An acceptor in a cubic valence band under uniaxial strain

The Luttinger parameters are γ₁ = 1, γ₂ = 0.2 and γ₃ = 0.3. With spin-3/2 matrices J, in effective atomic units, H = 0.75p² − 0.2Σ_a p_a²J_a² − 0.3Σ_(a<b) p_ap_b(J_aJ_b + J_bJ_a) + 0.25J_z² − 1/r. Enclose E, the lowest level with F_z = L_z + J_z ≡ 1/2 mod 4 and even parity, in the 3D continuum.

Bounds, including intermediate ones, are rounded outwards (lower ones down, upper ones up). Gaps and percentages come from the printed numbers.

The bands' inverse masses are 0.6 and 1.4 along [001], and 0.4 and 1.6 along [111]. At p = 0 the states J_z = 3/2, 1/2, −1/2, −3/2 have energies 0.5625, 0.0625, 0.0625 and 0.5625, so the lowest edge is E₀ = 0.0625. The kinetic energy is ½p·Gp for a 12×12 matrix G, whose symmetric choice has eigenvalues −0.05208 (×4), 1.152 (×4), 1.5 (×2) and 2.3 (×2). The momenta commute, so 0.17iε_abc J_c + 0.13iε_abc J_c³ can be added to G_ab for free, which makes them 0.3957 (×4), 0.4080 (×4), 1.00125 (×2) and 3.39125 (×2).

The kinetic energy is at least 0.1975p², and the sector's lowest Coulomb level has n = 1, so E ≥ −1/(2·0.395·1²) + 0.0625 ≥ −1.2034. From above, the trial function e^(−λr) with nℓ, m, spin = 1s, 0, 1/2 has ⟨H⟩ = 0.5λ² − λ + 0.0625, and λ = 1 gives E ≤ −0.4375.

To prove E ≥ ε, show that H − ε has no negative eigenvalue. For a share t of the kinetic energy, write H − ε = [t(p² + λ²)/2 − 1/r] + W. The bracket is diagonal in the Sturmians, which are Coulomb functions with the common exponent λ and ⟨1/r⟩ = 1. Its entries are tλn − 1, with n = radial nodes + ℓ + 1, so only the first few are negative. W is a sum of squares ‖Xψ‖². Projecting each Xψ on a few Sturmians can only lower it, and leaves a finite matrix (Bazley–Fox).

Take t = 0.39, λ = 2 and ε = −0.7176, so that W = ½p·(G − 0.39)p + diag(0.5001, 0.0001, 0.0001, 0.5001). Drop the last term, which is positive. Let c₁ to c₈ be ψ's coefficients on (nℓ, m, spin) = (1s, 0, 1/2), (2s, 0, 1/2), (3s, 0, 1/2), (3d, 2, −3/2), (3d, 1, −1/2), (3d, 0, 1/2), (3d, −1, 3/2), (3d, −2, −3/2). The bracket is nonnegative on all others, and on these it gives
  −0.22c₁² + 0.56c₂² + 1.34c₃² + 1.34c₄² + 1.34c₅² + 1.34c₆² + 1.34c₇² + 1.34c₈².
Projected on n ≤ 2, the term in p·(G − t)p adds
  0.4575(c₁ − (√3/3)c₃ + 0.9465c₄ − (40√6/183)c₆ + (40√3/61)c₇ − (20√3/183)c₈)²
  + 1.094(c₄ − 0.7897c₅ + 0.5351c₆ − 0.4496c₇ + 0.07493c₈)²
  + 0.07844(c₅ − 1.835c₆ + 0.5691c₇ + 0.8252c₈)²
  + 0.1013(c₆ − 0.1029c₇ − 0.4158c₈)²
  + 0.01913(c₇ − 0.1809c₈)²
  + 0.02215(c₈)².
The sum has the diagonal 0.238, 0.560, 1.49, 2.84, 2.10, 2.15, 2.20, 1.46. Eliminating c₈ down to c₁ gives the pivots 1.46, 2.19, 1.96, 1.90, 2.46, 1.42, 0.560, 0.019. With no negative pivots, E ≥ −0.7176.

Now every square is projected on n ≤ N + 1 and ℓ ≤ max ℓ + 1. The upper bound is Rayleigh–Ritz's on n ≤ N, with its own λ, and both are checked in interval arithmetic.
N | max ℓ | functions | λ | t | lower | upper | gap/binding | seconds, given λ
1 | 0 | 1 | 2 | 0.38 | −0.70 | −0.43 | 0.43 | 0.1
2 | 1 | 2 | 1.9 | 0.38 | −0.635 | −0.43 | 0.32 | 0.1
3 | 2 | 8 | 1.9 | 0.36 | −0.597 | −0.559 | 0.060 | 0.1
5 | 4 | 29 | 1.9 | 0.35 | −0.5812 | −0.5699 | 0.018 | 0.1
7 | 5 | 59 | 1.9 | 0.35 | −0.5765 | −0.57195 | 0.0072 | 0.2
10 | 6 | 156 | 1.9 | 0.35 | −0.5742 | −0.57254 | 0.0026 | 0.3
14 | 7 | 268 | 1.9 | 0.35 | −0.57330 | −0.57265 | 0.0010 | 0.5
20 | 8 | 640 | 1.9 | 0.35 | −0.57292 | −0.57268 | 3.8e-4 | 2
The binding energy obeys 0.63518 ≤ E₀ − E ≤ 0.63542, and relative gaps use its lower end. The earlier lower bounds fall short of the best upper one by 99.3% (G's least eigenvalue) and 23% (the worked projection).

Keeping only the lowest angular momenta, at N = 14 and the same λ, with t searched afresh:
max ℓ | its weight in ψ at N = 20 (uncertified) | lower | upper
0 | 0.92376 | −0.647 | −0.43
2 | 0.07556 | −0.5742 | −0.5709
4 | 6.3e-4 | −0.57336 | −0.57245

The best Ritz function's moments (uncertified), with the first trial's in brackets, are ⟨1/r⟩ ≈ 1.33 (1.00), ⟨r⟩ ≈ 1.17 (1.50), ⟨p²⟩ ≈ 2.12 (1.00), ⟨J_z⟩ ≈ 0.482 (0.500) and ⟨J_z²⟩ ≈ 0.373 (0.250).

Other levels, bounded the same way:
sector | level | lower | upper | level − E ≥ | ≤
F_z ≡ 3/2 mod 4, even | 1 | −0.2036 | −0.2018 | 0.3690 | 0.3712
F_z ≡ 3/2 mod 4, odd | 1 | −0.09938 | −0.09937 | 0.47330 | 0.47355
F_z ≡ 1/2 mod 4, odd | 1 | −0.10166 | −0.10165 | 0.47102 | 0.47127

Varying the coefficient of J_z²:
coefficient of J_z² | E₀ | binding at least | at most
0 | 0 | 0.67675 | 0.67721
0.125 | 0.03125 | 0.65285 | 0.65331
0.25 | 0.0625 | 0.63518 | 0.63542
0.5 | 0.125 | 0.61082 | 0.61130
1 | 0.25 | 0.58355 | 0.58390